Delsarte–Yudin bounds for 180 particles on the sphere S³ with the Yukawa repulsion exp(−8r)/r

N = 180 classical particles lie on the unit sphere in ℝ⁴, and r is the chord between two. The energy E sums exp(−8r)/r over all 16110 pairs, and E₀ is its minimum.

Bounds are rounded outwards (lower ones down, upper ones up). Gaps come from the printed bounds, and shares of the gap are rounded so that they add up.

Write exp(−8r)/r as f(t), with t = x·y = 1 − r²/2. The zonal polynomials of S³ are P₁ = t, P₂ = (4t² − 1)/3, P₃ = 2t³ − t, P₄ = (16t⁴ − 12t² + 1)/5, P₅ = (16t⁵ − 16t³ + 3t)/3, P₆ = (64t⁶ − 80t⁴ + 24t² − 1)/7, P₇ = 16t⁷ − 24t⁵ + 10t³ − t, … By the addition theorem, each structure factor S_k = 1 + (1/90) Σ_pairs P_k(t) is a sum of squares. For h = Σ c_k P_k,
E = 16200 c₀ − 90 h(1) + Σ_pairs (f − h) + 90 Σ_(k≥1) c_k S_k,
so E₀ ≥ 16200 c₀ − 90 h(1) if h ≤ f and c₁, c₂, … ≥ 0.

Where should h touch f? The uniform moments are ⟨t^j⟩ = 0, 1/4, 0, 1/8, 0, 5/64, 0, 7/128, 0, … If S₁ to S_m vanished, a particle's 179 partners would have Σ t^j = 180⟨t^j⟩ − 1 = −1, 44, −1, 43/2, −1, 209/16, −1, 283/32, −1, … up to j = m. Rule m, the Gauss or Radau quadrature for these sums, puts w partners at each root t of a polynomial. As f's derivatives are nonnegative, its Hermite interpolant there is an h ≤ f. Each has c_k ≥ 0, and proves E₀ ≥ 90 Σ w f. The last column is the rule's own 1 + Σ w P_(m+1)(t), which no real configuration can make negative. The table skips some m, and its entries are calculated from the unrounded t and w.
m | polynomial | t (w) | f(t) | lower bound | S_(m+1)
1 | 179t + 1 | −0.006 (179) | 8.339×10⁻⁶ | 0.1 | −59
2 | (t + 1)(178t − 43) | −1 (35.63), 0.242 (143.37) | 5.627×10⁻⁸, 4.271×10⁻⁵ | 0.5 | −65
3 | 175t² + 3t − 43 | −0.504 (88.96), 0.487 (90.04) | 5.424×10⁻⁷, 0.0002992 | 2.4 | −34
4 | (t + 1)(258t² − 80t − 43) | −1 (12.66), −0.282 (99.35), 0.592 (66.99) | 5.627×10⁻⁸, 1.710×10⁻⁶, 0.0008026 | 4.8 | −37
6 | (t + 1)(128t³ − 42t² − 48t + 7) | −1 (5.87), −0.545 (58.76), 0.136 (78.92), 0.736 (35.46) | 5.627×10⁻⁸, 4.450×10⁻⁷, 2.065×10⁻⁵, 0.004138 | 13.3 | −25
7 | 120t⁴ + 8t³ − 87t² − 3t + 7 | −0.812 (24.24), −0.321 (63.72), 0.286 (64.56), 0.781 (26.48) | 1.275×10⁻⁷, 1.384×10⁻⁶, 5.917×10⁻⁵, 0.007534 | 18.3 | −17
10 | (t + 1)(5280t⁵ − 1360t⁴ − 4400t³ + 816t² + 660t − 51) | −1 (1.88), −0.778 (22.59), −0.392 (46.61), 0.073 (53.84), 0.515 (38.9), 0.839 (15.19) | 5.627×10⁻⁸, 1.492×10⁻⁷, 9.550×10⁻⁷, 1.368×10⁻⁵, 0.0003841, 0.01885 | 27.18 | −11
12 | (t + 1)(1904t⁶ − 144t⁵ − 2040t⁴ + 120t³ + 510t² − 18t − 17) | −1 (1.13), −0.840 (14.22), −0.552 (32.39), −0.180 (44.54), 0.217 (43.53), 0.579 (30.33), 0.851 (12.86) | 5.627×10⁻⁸, 1.129×10⁻⁷, 4.295×10⁻⁷, 2.995×10⁻⁶, 3.598×10⁻⁵, 0.0007049, 0.02326 | 29.004 | −2.6
13 | 160t⁷ + 112t⁶ − 192t⁵ − 120t⁴ + 60t³ + 30t² − 4t − 1 | −0.946 (4.12), −0.777 (16.3), −1/2 (32), −0.147 (42.62), 0.234 (41.74), 0.584 (29.5), 0.852 (12.72) | 7.104×10⁻⁸, 1.496×10⁻⁷, 5.542×10⁻⁷, 3.619×10⁻⁶, 4.032×10⁻⁵, 0.0007414, 0.02354 | 29.092 | 7.2
At m = 14, the rule has a root outside (−1, 1). Rule 13 has S₁₅ = 11, S₁₆ = −7.0, S₁₇ = −4.2, S₁₈ = 3.3, S₁₉ = −0.40.

For an explicit h of degree 6, round the nodes to −1, −0.5, −0.5, 0.1, 0.1, 0.7, 0.7 (doubled where h is tangent). Calculated unrounded and shown to 5 decimals (or to one digit where that would give 0), f's divided differences are
order 0: 6×10⁻⁸, 6×10⁻⁷, 6×10⁻⁷, 0.00002, 0.00002, 0.00263, 0.00263
order 1: 1×10⁻⁶, 3×10⁻⁶, 0.00003, 0.00011, 0.00435, 0.03153
order 2: 3×10⁻⁶, 0.00004, 0.00013, 0.00708, 0.04529
order 3: 0.00003, 0.00016, 0.00579, 0.06368
order 4: 0.00011, 0.00469, 0.04825
order 5: 0.00269, 0.03629
order 6: 0.01976
h = 6×10⁻⁸ + (1×10⁻⁶)(t + 1) + (3×10⁻⁶)(t + 1)(t + 0.5) + 0.00003(t + 1)(t + 0.5)² + 0.00011(t + 1)(t + 0.5)²(t − 0.1) + 0.00269(t + 1)(t + 0.5)²(t − 0.1)² + 0.01976(t + 1)(t + 0.5)²(t − 0.1)²(t − 0.7)
= −0.00002 + 0.00053t − 0.00078t² − 0.00894t³ − 0.00294t⁴ + 0.02443t⁵ + 0.01976t⁶
= 0.00096 + 0.00369 P₁ + 0.0061 P₂ + 0.00775 P₃ + 0.0068 P₄ + 0.00458 P₅ + 0.00216 P₆.
Here f − h = (t + 1)(t + 0.5)²(t − 0.1)²(t − 0.7)² f⁽⁷⁾(ξ)/5040 ≥ 0, h(1) = 0.032 and E₀ ≥ 12.

Rule 13 violates S₁₆ ≥ 0. Linear programs go further, with h ≤ f proved in interval arithmetic.
degree | k > 13 held at S_k ≈ 0 | nearest shells t (w) with w ≥ 0.01, uncertified | lower bound | next S_k ≤ −0.002 (k ≤ 36) | seconds
16 | 16 | 0.238 (41), 0.585 (29.3), 0.852 (12.7) | 29.106 | S₁₇ = −9.2 | 0.05
17 | 16, 17 | 0.257 (37.24), 0.588 (28.68), 0.852 (12.64) | 29.137 | S₁₈ = −6.9 | 0.06
18 | 16, 17, 18 | 0.315 (24.51), 0.594 (27.17), 0.853 (12.53) | 29.189 | S₁₉ = −3.9 | 0.05
19 | 15, 16, 17, 18, 19 | 0.383 (16.3), 0.601 (25.18), 0.853 (12.43) | 29.229 | S₂₀ = −2.8 | 0.05
36 | 15, 16, 17, 18, 19, 20, 21, 25, 26, 27, 31, 32, 33 | 0.479 (14.79), 0.619 (19.6), 0.854 (12.25) | 29.298 | – | 0.2

The best of 485 numerical descents has, numerically, 92 kinds of site, with t from −0.999 to 0.881. Its verified energy gives 29.298 ≤ E₀ ≤ 29.844. Relative to the upper bound, the gap is 100% at degree 1, 98% at 2, 92% at 3, 84% at 4, 55% at 6, 39% at 7, 8.9% at 10, 2.8% at 12, 2.5% at 13, 2.5% at 16, 2.4% at 17, 2.2% at 18, 2.1% at 19 and 1.8% at 36.

Of the remaining gap of 0.546, Σ (f − h) supplies 50.5% (all shares are uncertified, and from unrounded values). Here the trial's pairs are assigned to the relaxed optimum's nearest shell in t, for the first 7 of 13:
r | partners, relaxed | partners, trial | share of gap
0.541 | 12.3 | 12.4 | 41.8%
0.873 | 19.6 | 19.43 | 6.2%
1.021 | 14.8 | 15.31 | 0.3%
1.240 | 27.9 | 22.81 | 0.1%
1.321 | 10.9 | 15.33 | under 0.1%
1.439 | 13.0 | 15.87 | under 0.1%
1.560 | 29.7 | 23.89 | under 0.1%
The S_k supply 49.5%, with 23.0% from those that the next table leaves out. Forbidding P_k at degree 36 adds the last column to the relative gap. A 0 means zero within the solvers' tolerance.
k | c_k | relaxed S_k | trial S_k | share of gap | loss
1 | 0.0120 | 0 | 2.4×10⁻⁶ | under 0.1% | 98%
2 | 0.0230 | 0 | 0.0023 | 0.9% | 97%
11 | 0.00397 | 0 | 0.092 | 6.0% | 5.3%
12 | 0.00120 | 0 | 0.33 | 6.5% | 0.83%
13 | 0 | 0.90 | 2.4 | 0% | 0
14 | 0 | 9.7 | 5.9 | 0% | 0
15 | 0.000392 | 0 | 1.1 | 7.3% | 0.044%
16 | 0.000906 | 0 | 0.39 | 5.8% | 0.49%

No slack term can exceed the gap, so a ground state has every r ≥ 0.22 (by interval bounds on the last f − h; the trial's least is 0.489).